A lower bound worked in full for H₂CP⁻, (4e, 3o)

The model geometry is planar C2v, with these bond lengths in Å: C–P 1.68; each C–H 1.12. Angle: H1–C–H2 110°. H is the Coulomb Hamiltonian of 4 electrons in the 3 natural orbitals of a ¹A₁ CASSCF/def2-SVP solution, with 10 inner orbitals (6 a₁, 1 b₁, 3 b₂) kept full.

Orbitals (C2v labels; main atomic weights):
1 (a₁): on P; P 3s 58%, P 3p 30%
2 (b₁): π(C–P); C 2p 57%, P 3p 42%
3 (b₁): π*(C–P); P 3p 57%, C 2p 43%

With E_pq = Σ_σ a†_pσ a_qσ, and leaving out the constant energy of the nuclei and inner orbitals, H = Σ h_pq E_pq + ½ Σ (pq|rs)(E_pq E_rs − δ_qr E_ps). The integrals below, rounded to whole millihartrees (mEh), define this finite model, whose lower bounds say nothing about the continuum. Those not related to them by permutation symmetry are zero.
h₁₁ = −1302, h₂₂ = −1073, h₃₃ = −894, h₂₃ = 38
(11|11) = 437, (22|22) = 393, (33|33) = 390, (11|22) = 303, (11|33) = 341, (22|33) = 378
(12|12) = 24, (13|13) = 54, (23|23) = 114
(11|23) = −59, (12|13) = −23, (22|23) = 52, (23|33) = 31

Enclose its lowest singlet energy E by a trial state and a certificate short enough to check.

Energy bounds are rounded outwards (lower ones down, upper ones up), and floors on eigenvalues are rounded down. Gaps come from the printed energies.

The determinant Φ with occupations |220⟩ has E₀ = 2h₁₁ + 2h₂₂ + (11|11) + (22|22) + 4(11|22) − 2(12|12) = −2756. These orthogonal functions have its spin:
E₃₂²Φ/2, with coupling to Φ (23|23) = 114, lies −2h₂₂ + 2h₃₃ − (22|22) + (33|33) − 4(11|22) + 4(11|33) + 2(12|12) − 2(13|13) = 447 above it
E₃₁²Φ/2, with coupling to Φ (13|13) = 54, lies −2h₁₁ + 2h₃₃ − (11|11) + (33|33) − 4(11|22) + 4(22|33) + 2(12|12) − 2(23|23) = 889 above it
On Φ and these, H − E₀ has the lower triangle [0; 114, 447; 54, 24, 889]. The coefficients 1, −0.24, −0.05 give E ≤ −2756 − 31.5743/1.0601 ≤ −2785.78. Full CI, which is numerically exact, gives E ≤ −2785.795, so the correlation energy E₀ − E is 29.795 mEh.

On 4 electrons, H is a sum over pairs of K = (h + h′)/3 + v, where h and h′ act on the pair's two electrons and v is their repulsion. A singlet has on average 3 singlet and 3 triplet pairs. Each costs at least K's lowest eigenvalue for its spin (the D condition). The normalized pair 11 has 2×(−1302)/3 + 437 = −431.0, and 12 has (−1302 − 1073)/3 + 303 ± 24. Here are K's blocks, as rounded lower triangles, each with a floor on its eigenvalues that was proved by exact elimination.
Singlet 11, 22, 23, 33: [−431.0; 24.0, −322.3; −32.5, 91.5, −163.7; 54.0, 114.0, 61.8, −206.0] ≥ −452.2
Singlet 12, 13: [−464.7; −69.3, −337.0] ≥ −495.1
Triplet 12, 13: [−512.7; −23.3, −445.0] ≥ −520.0
Triplet 23: at least −391.7
So E ≥ −3×495.1 − 3×520.0 = −3045.3, a gap of 871% of the correlation energy.

Holes give the Q condition. The full shell has the Fock elements F₁₁ = −1302 + 437 + 2×303 − 24 + 2×341 − 54 = 345, F₂₂ = −1073 + 393 + 2×303 − 24 + 2×378 − 114 = 544, F₃₃ = −894 + 390 + 2×341 − 54 + 2×378 − 114 = 766 and F₂₃ = 26, and the energy tr(h + F) = −1614. Its 2 holes have −F for h and the same repulsion, and form one singlet pair.
Singlet 11, 22, 23, 33: [−253.00; 24.00, −695.00; −32.53, 36.77, −818.00; 54.00, 114.00, 7.07, −1142.00] ≥ −1171.80
Singlet 12, 13: [−562.00; −108.00, −716.00] ≥ −771.64
So E ≥ −1614 − 1171.80 = −2785.80, which is exact but for rounding, since any state of one pair is allowed.